Combining N-representability conditions on a budget: 7 electrons in 8 orbitals of CoClF

CoClF, bent to 120°. It lies in the xy plane. Bond lengths in Å: Co–Cl 2.10. We keep 7 electrons in 8 localized ROHF/def2-SVP orbitals of the doublet, and freeze the other 46. Filled in the mean field: 1 = σ(Co–Cl), 2 = d(Co), 3 = dz²(Co). Half filled: 4 = d′(Co). Empty: 5 = σ*(Co–Cl), 6 = d′′(Co), 7 = outer dz²(Co), 8 = outer d(Co). Outer orbitals lie beyond the valence shells.

H = Σ h_pq E_pq + ½ Σ (pq|rs)(E_pq E_rs − δ_qr E_ps), where E_pq = a_p†a_q + b_p†b_q, and a and b annihilate up and down electrons. Our bounds are for this finite model, defined by these rounded integrals, with h_pq = h_qp, (pq|rs) = (qp|rs) = (rs|pq) and all others zero. Repulsion integrals under 12 were replaced by their mean field. All energies are in millihartree.
h11 = −3043, h22 = −4973, h33 = −4940, h44 = −4946, h55 = −2390, h66 = −4462, h77 = −2398, h88 = −2381, h13 = 19, h15 = −205, h16 = 383, h24 = −2, h28 = 875, h35 = 254, h36 = 56, h37 = 896, h48 = 1, h56 = 690, h57 = −248, h67 = −76
(11|11) = 594, (11|22) = 356, (11|33) = 344, (11|44) = 345, (11|55) = 294, (11|66) = 346, (11|77) = 317, (11|88) = 330, (22|22) = 963, (22|33) = 893, (22|44) = 892, (22|55) = 394, (22|66) = 816, (22|77) = 598, (22|88) = 637, (33|33) = 949, (33|44) = 915, (33|55) = 390, (33|66) = 793, (33|77) = 625, (33|88) = 604, (44|44) = 970, (44|55) = 390, (44|66) = 806, (44|77) = 607, (44|88) = 600, (55|55) = 285, (55|66) = 377, (55|77) = 336, (55|88) = 346, (66|66) = 795, (66|77) = 546, (66|88) = 559, (77|77) = 507, (77|88) = 472, (88|88) = 513
(15|15) = 39, (16|16) = 15, (18|18) = 13, (23|23) = 32, (24|24) = 37, (26|26) = 28, (28|28) = 132, (34|34) = 22, (35|35) = 15, (36|36) = 38, (37|37) = 128, (38|38) = 12, (46|46) = 36, (48|48) = 12, (56|56) = 39, (57|57) = 22, (58|58) = 20, (67|67) = 16, (78|78) = 18
(11|15) = −74, (11|37) = −16, (11|56) = −36, (22|15) = 56, (22|16) = −81, (22|28) = −238, (22|35) = −65, (22|37) = −210, (22|56) = −136, (22|57) = 57, (22|67) = 13, (33|15) = 55, (33|16) = −73, (33|28) = −213, (33|35) = −64, (33|36) = −23, (33|37) = −225, (33|56) = −125, (33|57) = 59, (33|67) = 22, (44|15) = 55, (44|16) = −75, (44|28) = −217, (44|35) = −60, (44|36) = −32, (44|37) = −220, (44|56) = −127, (44|57) = 51, (44|67) = 21, (55|16) = −18, (55|28) = −32, (55|35) = −13, (55|37) = −35, (55|56) = −34, (55|57) = 12, (66|15) = 50, (66|16) = −76, (66|28) = −190, (66|35) = −50, (66|36) = −22, (66|37) = −176, (66|56) = −127, (66|57) = 34, (66|67) = 12, (77|15) = 37, (77|16) = −35, (77|28) = −91, (77|35) = −29, (77|37) = −84, (77|56) = −59, (77|57) = 35, (88|15) = 36, (88|16) = −43, (88|28) = −92, (88|35) = −28, (88|37) = −89, (88|56) = −73, (88|57) = 38, (88|67) = 12
(15|16) = −13, (15|28) = −12, (15|37) = −12, (16|28) = 27, (16|37) = 27, (16|56) = 20, (23|78) = 16, (24|48) = −13, (26|68) = −12, (28|35) = 30, (28|37) = 109, (28|56) = 47, (28|57) = −15, (35|37) = 30, (35|56) = 14, (36|37) = 13, (37|56) = 50, (37|57) = −13, (58|78) = 12

What is the best lower bound on the energy E of the lowest doublet that we can find, if the conditions that we add to P, Q and G may cost 6000 in all? The variational 2-RDM (two-electron reduced density matrix) lower bound, or bootstrap, is a semidefinite program. Its unknowns are the one- and two-body moments (expectation values), and it minimizes ⟨H⟩ under conditions that the true state meets. The moments that it finds, the minimizer, need not be those of any state. They can be taken real, and averaged over spin rotations and the changes of orbitals' signs that leave H unchanged. For an open shell, averaging over rotations makes the program smaller but the bound weaker. We start with the sum rules ⟨N⟩ = 7, ⟨E_pq N⟩ = 7⟨E_pq⟩ and ⟨S²⟩ = ¾, and with ⟨O†O⟩ ≥ 0 for every O that removes two electrons (the P condition), adds two (Q) or moves one (G).

For orbital 1, say, n1 = E11, m1 = 2 − n1, q1 = n1 − 1, S1 is its spin, and z1, s1 and d1 project on zero, single and double occupation. A configuration lists the number of electrons in each orbital. The upper bound comes from a truncated configuration-interaction (CI) trial state, here multireference CISD (up to two electrons moved from 22210000 or 22010200), at −17840.933. Its main configurations, with their weights rounded down, are 22210000 94.9%, 22010200 1.7%, 20210200 1.5%, 21110011 0.39%, 22010020 0.15%, 20210002 0.14%. We build several such states with the help of full CI, which is affordable here, and pick one with a small error. Full CI also guides the search, by showing how much is left to gain. Numbers are computed in floating point unless they are called proved. Proved bounds are rounded outwards. Unproved energies and gains can be off by 1 in their last digit, as we round them so that they add up. Working uses the printed numbers, an expectation value given without working uses the unrounded moments, and a 0 may be a small number rounded.

P, Q and G give −17850.096, which leaves a gap of 9.163. We show a few of the moments, rounded, in units of 10⁻⁴. We mostly pick ones that differ a lot from the trial state's, or that a test below depends on.
moment | meaning | trial state | minimizer
n6 | electrons in d′′(Co) | 728 | 1639
s4 | d′(Co) singly occupied | 9994 | 9117
m3q4 | holes in dz²(Co) times excess electrons in d′(Co) | 1 | 869
S1·S4 | spin correlation of σ(Co–Cl) and d′(Co) | −1 | −92
S4·S7 | spin correlation of d′(Co) and outer dz²(Co) | 0 | −78
S4·S8 | spin correlation of d′(Co) and outer d(Co) | −3 | −65
E65 | an electron from σ*(Co–Cl) to d′′(Co) | −151 | −403
Against the trial state, the minimizer changes the terms of H that move no electrons by +18.50. Among the others, it saves most on moving an electron from σ*(Co–Cl) to d′′(Co) (−6.46), then two electrons from d(Co) and dz²(Co) to outer dz²(Co) and outer d(Co) (−2.71), then a pair from σ(Co–Cl) to σ*(Co–Cl) (−2.01).

Erdahl's T1 condition is ⟨O†O + OO†⟩ ≥ 0 for any sum O of products of three annihilators. The three-body terms cancel. T2 is like T1, but for products of a creator followed by two annihilators. The negative eigenvalues of the whole T1 matrix, over spin orbitals, add up to −3120 in those units, with most weight on products of the orbitals 266 (11%), 246 (8%), 347 (8%) and 346 (6%). Those of T2 add up to −10227, led by 3†26 (8%), 6†46 (3%), 4†26 (3%) and 1†34 (2%).

To find the numbered tests, we scan thousands of simple inequalities at the minimizer, and pick a few that it breaks, favouring short ones with a large estimated gain.

(1) An odd number of electrons in dz²(Co), d′(Co) and outer dz²(Co) leaves a net spin. With Y = m3 − q4 − n7 and T = S3 + S4 + S7, Y + 2Tz is odd, so its square is at least 1, and averaging over rotations gives 3Y² + 4T² ≥ 3.
⟨Y²⟩ = ⟨1 + m3 + n7 + 2 z3 − s4 + 2 d7 − 2 m3q4 − 2 m3n7 + 2 q4n7⟩ = 10000 + 937 + 109 + 2(348) − 9117 + 2(27) − 2(869) − 2(159) + 2(−4) = 615
⟨T²⟩ = ⟨¾ s3 + ¾ s4 + ¾ s7 + 2 S3·S4 + 2 S3·S7 + 2 S4·S7⟩ = ¾(241) + ¾(9117) + ¾(56) + 2(−38) + 2(−45) + 2(−78) = 6738.5
⟨3Y² + 4T² − 3⟩ = 3(615) + 4(6738.5) − 30000 = −1201, which is impossible. The trial state gives 2418.

(2) W = 2 S1·S4 + S1·S6 vanishes unless σ(Co–Cl) has an unpaired electron. If only orbital 4 has one too, W ≥ −3/2, and if only 6 has, W ≥ −¾. If both have, W is ¾ in the quartet and −¾ ± ½√3 in the doublets. So, rounding down, W ≥ −(13/8) s1.
⟨(13/8) s1 + 2 S1·S4 + S1·S6⟩ = (13/8)(42) + 2(−92) + (−41) ≈ −157, which is impossible. The trial state gives 33. Mixing in 157/190 ≈ 83% of the trial state would repair it, so alone it can close at most that much of the gap.

(3) The spin of d′(Co) can couple to σ(Co–Cl) only while that holds one electron, and S1·S4 is −¾ in a singlet and ¼ in a triplet. So S1·S4 ≥ −¾ s1.
⟨¾ s1 + S1·S4⟩ = ¾(42) + (−92) = −60.5, which is impossible. The trial state gives 24.5.

(4) The spin of outer d(Co) can't pair fully with d(Co) and d′(Co) at once. They have spin j ≤ 1, and its product with a spin ½ is at least −(j + 1)/2. So S8·(S2 + S4) ≥ −s8.
⟨s8 + S2·S8 + S4·S8⟩ = 30 + (−48) + (−65) = −83, which is impossible. The trial state gives 13.5.

T2′ extends T2 by letting each of its two squares add its own single annihilators, on any of the same orbitals, to O. Braces limit O to some orbitals. Three sets in braces give the orbitals for each of O's three factors. Doublet or quartet limits O to that spin. We can ask that a few orbitals have a positive reduced density matrix, with only the electron numbers and spins that the other orbitals can complete. Its higher moments are new unknowns, shared with any other condition on those orbitals.
A condition's cost is its number of Lagrange multipliers: one for an equation or inequality, and r(r + 1)/2 for each spin block with r rows, which makes 6304 for P, Q and G. Its least eigenvalue is that of its matrix at the current minimizer, in the moments' units, with a row for each distinct product of operators. Its gain is the rise in the bound when we add it and solve again. A density matrix has a row for each allowed state. Higher moments are chosen to make the least eigenvalue as large as possible, even where kept conditions share them.
These are the candidates, each tried on its own. Some come from the tests. The others are of types drawn at random, with any orbitals picked from many choices for a large estimated gain, at this minimizer or at the one with another candidate added.
condition | cost | least eigenvalue | gain
(a) (2) alone | 1 | – | 0.201
(b) (3) for every choice of orbitals | 56 | – | 0.390
(c) density matrix of {2,4,6,8} | 944 | −4.6 | 2.196
(d) T2′ on {1,2,5,6,8}†{4}{2,4,5,6,8} | 1863 | −135 | 0.474
(e) density matrices of {1,3,4,6} and {3,4,6,7} | 1888 | −5.1 | 2.673
(f) doublet T2 on {3,5,6}†{1,2,5}{1,2,3,5,6} | 2016 | −166 | 0.400
(g) T1 on {1,2,3,5,6,7} | 2695 | −162 | 0.700
(h) T2′ on {1,4}†{1,4,5,7}{3,5,6,7} | 2697 | −45 | 0.618

Do the gains add? We try some pairs.
conditions | cost | sum of their gains | gain together
(a) and (b) | 57 | 0.591 | 0.460
(a) and (h) | 2698 | 0.819 | 0.618
(b) and (f) | 2072 | 0.790 | 0.720
(b) and (h) | 2753 | 1.008 | 0.799
(c) and (d) | 2807 | 2.670 | 2.414
(c) and (e) | 2832 | 4.869 | 4.188
(d) and (e) | 3751 | 3.147 | 3.207
(d) and (f) | 3879 | 0.874 | 1.015
(d) and (h) | 4560 | 1.092 | 0.928
(e) and (g) | 4583 | 3.373 | 3.128
(e) and (h) | 4585 | 3.291 | 2.808
(f) and (g) | 4711 | 1.100 | 0.856
Of these pairs, (c) and (e) overlap most, by 0.681. (d) and (f) help each other most, by 0.141.

These are all the combinations that fit the budget and leave no room for another candidate.
conditions | cost | sum of their gains | gain together
(a), (b), (c), (d) and (e) | 4752 | 5.934 | 4.308
(a), (b), (c), (d) and (f) | 4880 | 3.661 | 2.998
(a), (b), (c), (d) and (g) | 5559 | 3.961 | 3.576
(a), (b), (c), (d) and (h) | 5561 | 3.879 | 2.785
(a), (b), (c), (e) and (f) | 4905 | 5.860 | 4.238
(a), (b), (c), (e) and (g) | 5584 | 6.160 | 4.718
(a), (b), (c), (e) and (h) | 5586 | 6.078 | 4.309
(a), (b), (c), (f) and (g) | 5712 | 3.887 | 3.584
(a), (b), (c), (f) and (h) | 5714 | 3.805 | 3.119
(a), (b), (d), (e) and (f) | 5824 | 4.138 | 3.247
(a), (b), (g) and (h) | 5449 | 1.909 | 1.370
We keep (a), (b), (c), (e) and (g). Adding up the separate gains would have made the same choice.

The gap is now 4.445. What is still wrong with the minimizer?
moment | meaning | trial state | minimizer
n6 | electrons in d′′(Co) | 728 | 1036
s4 | d′(Co) singly occupied | 9994 | 9735
z1 | σ(Co–Cl) empty | 10 | 27
S4·S5 | spin correlation of d′(Co) and σ*(Co–Cl) | −1 | −63
E65 | an electron from σ*(Co–Cl) to d′′(Co) | −151 | −257
Against the trial state, the minimizer changes the terms of H that move no electrons by +9.51. Among the others, it saves most on moving an electron from σ*(Co–Cl) to d′′(Co) (−2.88), then two electrons from d(Co) and dz²(Co) to outer dz²(Co) and outer d(Co) (−2.07), then a pair from σ(Co–Cl) to σ*(Co–Cl) (−1.08).

The negative eigenvalues of T1 add up to −671, led by 128 (12%), 158 (11%), 266 (8%) and 178 (5%). Those of T2 add up to −2929, led by 3†18 (5%), 2†18 (4%), 3†15 (3%) and 1†12 (3%).

(5) Let T = S1 + S5, the spin of σ(Co–Cl) and σ*(Co–Cl), and R = S − T. They must couple to spin ½, so T·S = ½(S² + T² − R²) is 0 if T² = 0, and otherwise has these ranges: T² = ¾, −¼ to ¾; T² = 2, −½ to 1. So T² + 3 T·S ≥ 0.
⟨T²⟩ = ⟨¾ s1 + ¾ s5 + 2 S1·S5⟩ = ¾(55) + ¾(84) + 2(−8) ≈ 88
⟨T·R⟩ = ⟨S1·S2 + S1·S3 + S1·S4 + S1·S6 + S1·S7 + S1·S8 + S2·S5 + S3·S5 + S4·S5 + S5·S6 + S5·S7 + S5·S8⟩ = −28 + (−4) + (−20) + (−32) + (−1) + 4 + (−8) + (−21) + (−63) + (−23) + (−7) + 4 = −199
With T·S = T² + T·R, ⟨T² + 3 T·S⟩ = ⟨4 T² + 3 T·R⟩ = 4(88) + 3(−199) = −245, which is impossible. The trial state gives 45.

(6) While σ*(Co–Cl) holds one electron, the other orbitals have spin 0 or 1, to make ½ in all. Then S5·S = ½(S² + S5² − (S − S5)²) is ¾ or −¼. So S5·S ≥ −¼ s5.
⟨S5·S⟩ = ⟨¾ s5 + S1·S5 + S2·S5 + S3·S5 + S4·S5 + S5·S6 + S5·S7 + S5·S8⟩ = ¾(84) + (−8) + (−8) + (−21) + (−63) + (−23) + (−7) + 4 = −63
⟨¼ s5 + S5·S⟩ = ¼(84) + (−63) = −42, which is impossible. The trial state gives 10.8.

Leaving out each addition in turn would lose 0.000, 0.010, 1.512, 1.267 and 0.499. So (2) could now be dropped. For comparison, P, Q and G would leave 5.619 with all of T1 at a cost of 15792, or 1.505 with all of T2′ at a cost of 164856.

For the member of the multiplet with Sz = S, which S₊ annihilates, instead of the average over rotations, P, Q and G alone would cost 18200 and leave an energy gap of 5.286.

For the conditions that we kept, the Lagrange multipliers write H as a constant plus terms with nonnegative expectation values (a sum-of-squares certificate, too long to print). Rounding them and the trial state, checking in exact arithmetic and rounding the result outwards proves −17845.379 ≤ E ≤ −17840.933.
Evaluating the certificate in the trial state shows where the remaining gap is, rounded so as to add up: 0.438 in P, 0.282 in Q, 2.908 in G, 0.066 in (3) for every choice of orbitals, 0.129 in the density matrix of {2,4,6,8}, 0.337 in the density matrices of {1,3,4,6} and {3,4,6,7} and 0.285 in T1 on {1,2,3,5,6,7}. The other condition has under 0.001. Full CI gives −17841.937, so 1.004 of the gap is the trial state's own error.